Is there a gap in a qubit chain with the move 0111 ↔ 1110?

Each site of an infinite chain has the states |0⟩, |1⟩, and H = Σhᵢ, where hᵢ acts on 4 consecutive sites as P₁ + P₂, with orthogonal projectors on
P₁: |0111⟩ − 3|1110⟩
P₂: the span of |1001⟩, |1100⟩, |1111⟩
Bound Δ, the infimum of the positive spectrum over all finite defects and domain walls between zero-energy states.

All bounds are rounded outwards (lower ones down, upper ones up). The percentage width comes from the printed bounds, as does the percentage after “at least”, which is rounded down.

The moves conserve the count N(1). Up to period 3, the repeating patterns on which no term acts are 0, 01 and 011.

Upper bounds. H maps a finite defect in such patterns only to other shapes and positions of it, and any positive level among these is at least Δ (z is the Bloch phase per step, tried at ±1). A search of hundreds of defects for low levels gave these examples:
- …011011 1 110110… only hops, in steps of 3. On it 10H = 30 − 3z − 3z⁻¹. At z = 1 this is 12/5.
- …000 111 000… only hops, in steps of 1. On it 10H = 20 − 3z − 3z⁻¹. At z = 1 this is 7/5.
- …000 11 000… cannot move. On it H = 1.
- …000 11 1010… reaches more than 1000 shapes. Keeping 3, 10, 40, 200, 1000 of them, always adding the narrowest neighbour (widths up to 4, 9, 29, 135, 669), and minimizing ⟨H²⟩/⟨H⟩, which ignores zero modes, gives Δ ≤ 0.886, 0.869772, 0.869765, 0.869765, 0.869765.

On 5 sites, h₁+h₂ splits the strings on which it acts into connected classes:
00111 01110 11100: [[1,−3,0], [−3,10,−3], [0,−3,19]]/10, characteristic polynomial (x − 1)(100x² − 200x + 1), eigenvalues (10 − 3√11)/10, 1, (10 + 3√11)/10
01001 (and 4 more with this spectrum): 1
01111 11101: [[11,−3], [−3,9]]/10, characteristic polynomial 10x² − 20x + 9, eigenvalues (10 − √10)/10, (10 + √10)/10
10111 11110: [[1,−3], [−3,19]]/10, characteristic polynomial 10x² − 20x + 1, eigenvalues (10 − 3√10)/10, (10 + 3√10)/10
11001 (and 1 more with this spectrum): 2

On 7 sites, h₁+h₂+h₃+h₄ has these lowest classes:
0000111 0001110 0011100 0111000 1110000: [[1,−3,0,0,0], [−3,10,−3,0,0], [0,−3,20,−3,0], [0,0,−3,20,−3], [0,0,0,−3,19]]/10, eigenvalues 0.00513, 1, 1.57, 2.00, …
0010111 0011110 0111010 1110010: [[1,−3,0,0], [−3,20,−3,0], [0,−3,10,−3], [0,0,−3,29]]/10, characteristic polynomial 1000x⁴ − 6000x³ + 11020x² − 6060x + 283, eigenvalues 0.0514, 0.882, 2.12, 2.95
0100111 0101110 0111100 1110100: [[11,−3,0,0], [−3,10,−3,0], [0,−3,30,−3], [0,0,−3,9]]/10, characteristic polynomial 1000x⁴ − 6000x³ + 11720x² − 9240x + 2547, eigenvalues 0.716, 0.864, 1.33, 3.09
0110111 0111110 1110110: [[1,−3,0], [−3,30,−3], [0,−3,9]]/10, characteristic polynomial 100x³ − 400x² + 291x − 18, eigenvalues 0.0681, 0.860, 3.07
1000111 1001110 1011100 1111000: [[1,−3,0,0], [−3,20,−3,0], [0,−3,20,−3], [0,0,−3,29]]/10, characteristic polynomial 500x⁴ − 3500x³ + 8010x² − 6130x + 301, eigenvalues 0.0526, 1.68, 2.26, 3.00
1010111 1011110 1111010: [[1,−3,0], [−3,20,−3], [0,−3,19]]/10, characteristic polynomial 100x³ − 400x² + 401x − 20, eigenvalues 0.0526, 1.67, 2.28

A short certificate, checked exactly, is M = 0.25{h₁,h₂} + 0.47{h₂,h₃} + 0.3{h₃,h₄} − 0.02{h₄,h₅} + 0.6{h₁,h₃} + 0.35{h₂,h₄} + 0.05{h₃,h₅} + 0.9{h₁,h₄} + 0.1{h₂,h₅} + {h₁,h₅} + ΣᵢΣ_P aᵢ(P) Pᵢ ≥ 0, where h = ΣP:
projector | a₁, a₂, a₃, a₄, a₅ | 1 − Σa
P₁ | 0.12, 0.08, 0.02, 0.35, 0.05 | 0.38
P₂ | 0.01, 0.2, 0.05, 0.25, 0.11 | 0.38
The anticommutators have total weight 1 at each distance up to 4, as in H², and farther terms commute and have products ≥ 0. So the translates of M add up to at most H² − 0.38H, and Δ ≥ 0.38.

Lower bounds. Let εₘ be the least nonzero level of m consecutive terms with open ends. Terms more than 3 apart commute, so their products are ≥ 0, and ‖h‖ ≤ 1. Squaring the block and adding its translates, as Knabe did, then gives Δ ≥ (mεₘ − 3²)/(m − 3), which no length below makes positive. More flexibly, a semidefinite program makes Σᵢⱼhᵢhⱼ/(m − |i − j|) − γΣhᵢ/m + Y⊗1 − 1⊗Y ≥ 0 on the block, where Y acts on the excited states of m − 1 terms, within each class of strings that they connect. Over all translates Y cancels and only distant products are missing, so H² ≥ γH and Δ ≥ γ.
m | largest matrix | εₘ ≥ | in the class of | unknowns in Y | γ | seconds
4 | 5 | 0.00513 | 0000111 | 53 | 0.799 | 0.1
5 | 6 | 0.00513 | 00000111 | 138 | 0.858 | 0.3
6 | 10 | 0.00513 | 000000111 | 348 | 0.869764 | 0.7
7 | 15 | 0.00513 | 0000000111 | – | not run | 0.1
8 | 21 | 0.00513 | 00000000111 | – | not run | 0.2
9 | 28 | 0.00513 | 000000000111 | – | not run | 0.4

What mattered at m = 6. Each version of that inequality is limited by a worst block state (uncertified), whose products at distance 0, 1, … add up to about the best γ, in units of its energy. With Y = 0 it has ≈0, ≈0, 46, <1, 1, 53% of its energy on successive terms, whereas Y forces equal shares.
version | % of its energy in the leading parts of h | products by distance | γ
Y = 0 | P₁: 52, P₂: 48 | 1.000, −0.086, 0.072, −1.847, ≈0, ≈0 | none
no products beyond distance 3 | P₁: 84, P₂: 16 | 1.000, 0.062, −0.187, −0.052 | 0.822
full | P₁: 86, P₂: 14 | 1.000, 0.062, −0.193, 0.001, ≈0, ≈0 | 0.869764

So 0.869764 ≤ Δ ≤ 0.869765, a width of under 0.001% of the upper bound. The level ε₉ ≤ 0.00514, with ≈0, ≈0, ≈0, ≈0, ≈0, ≈0, 1, 52, 47% of its energy on successive terms, lies at least 99% below Δ: the ends put it inside the bulk gap.